Seven s and d bosons between the U(5) and SU(3) limits: the lowest L = 0 level

In the interacting boson model of a nucleus, seven bosons occupy one s and five d states. With n_d the number of d bosons, d̃_m = (−1)^m d_(−m) and T_k = [d† × d̃] coupled to rank k,
H = 55 n_d − Q·Q, Q = d†s + s†d̃ − (√7/2) T₂,
in units of the quadrupole strength. Bound E, the lowest energy with angular momentum L = 0.

After allowing for any numerical error, bounds are rounded outwards (lower ones down, upper ones up), and gaps come from the printed numbers. In the pair matrices, diagonal elements are rounded down, and the others away from zero.

Q is a generator of SU(3), and Q·Q = C/2 − 3L(L + 1)/8, with the Casimir C = λ² + μ² + λμ + 3λ + 3μ. So at L = 0, H = f − 0.5 C, with f = 55 n_d, and E is at least the sum of the parts' minima. Here f ≥ 0. With C ≤ 14·17 (at λ = 14, μ = 0), E ≥ 0 − 119 ≥ −119.00.

H is also a sum over 21 pairs, once one-body terms are shared among 6 partners. On the pair states (s², d²) of spin 0, (sd, d²) of spin 2 and d² of spin 4, the pair Hamiltonian, rounded so that its lowest eigenvalues can only fall, is [−1.6667, −4.4722; −4.4722, 13.9166], [5.875, 3.7417; 3.7417, 18.1666] and 16.4166, with lowest eigenvalues ≥ −2.859, 4.8255 and 16.4166. So E ≥ 21·(−2.859) ≥ −60.04. Fixing ⟨L·L⟩ = 0 gives −47.07. That optimum is no state, since its unrounded moments give ⟨T₃·T₃⟩ ≈ −0.56.

Squares of one-body operators can't be negative, so they can be subtracted from H first, as can any multiple of L·L, which vanishes in this sector. The best choice, rounded, is O₁†·O₁ + 1.6368 L·L, with O₁ = −0.297 d†s + 2.215 s†d̃ + 0.439 (√7/2) T₂. The pair matrices become [−1.8137, −1.5302; −1.5302, 27.8623], [−1.7037, 2.1665; 2.1665, 23.1105] and −1.8919, with lowest eigenvalues ≥ −1.8924, −1.8915 and −1.8919. So E ≥ 21·(−1.8924) ≥ −39.75. Unrounded, the bound is −39.74. Reoptimized, it falls to −43.10 without the squares of rank 2, while any other one kind can be left out to these digits.

The lowest L = 0 states of the three symmetry limits, and diagonalization (72 states), give upper bounds. The relaxations' moments are uncertified.
source | bound on E | ⟨n_d⟩ | ⟨n_d²⟩ | ⟨Q·Q⟩
U(5) vibrator | ≤ −34.99 | 0 | 0 | 35.00
O(6) γ-soft rotor | ≤ 56.32 | 2.63 | 9.00 | 88.06
SU(3) rotor | ≤ 117.93 | 4.31 | 20.36 | 119.00
diagonalization | ≤ −39.69 | 0.11 | 0.22 | 45.54
with squares (30 ms) | ≥ −39.74 | 0.11 | 0.23 | 45.77
pairs and L·L (20 ms) | ≥ −47.07 | 0.22 | 1.57 | 59.36
So −39.74 ≤ E ≤ −39.69, with the lower bound from the unrounded squares, which aren't printed. Relative to the quadrupole energy 45.54, the gaps are 174% for the separate Casimirs, 16% for pairs with ⟨L·L⟩ fixed and 0.11% with squares.

Two lower bounds and the upper bound, for even L up to 8:
L | Casimirs | with squares | E ≤
0 | −119.00 | −39.74 | −39.69
2 | −61.75 | −29.78 | 3.50
4 | −1.50 | −6.28 | 49.87
6 | 61.75 | 32.31 | 100.24
8 | 128.00 | 87.27 | 154.87
E(2) − E(0) lies between 9.91 and 43.24, and the ratio [E(4) − E(0)]/[E(2) − E(0)] between 0.88 and 9.04.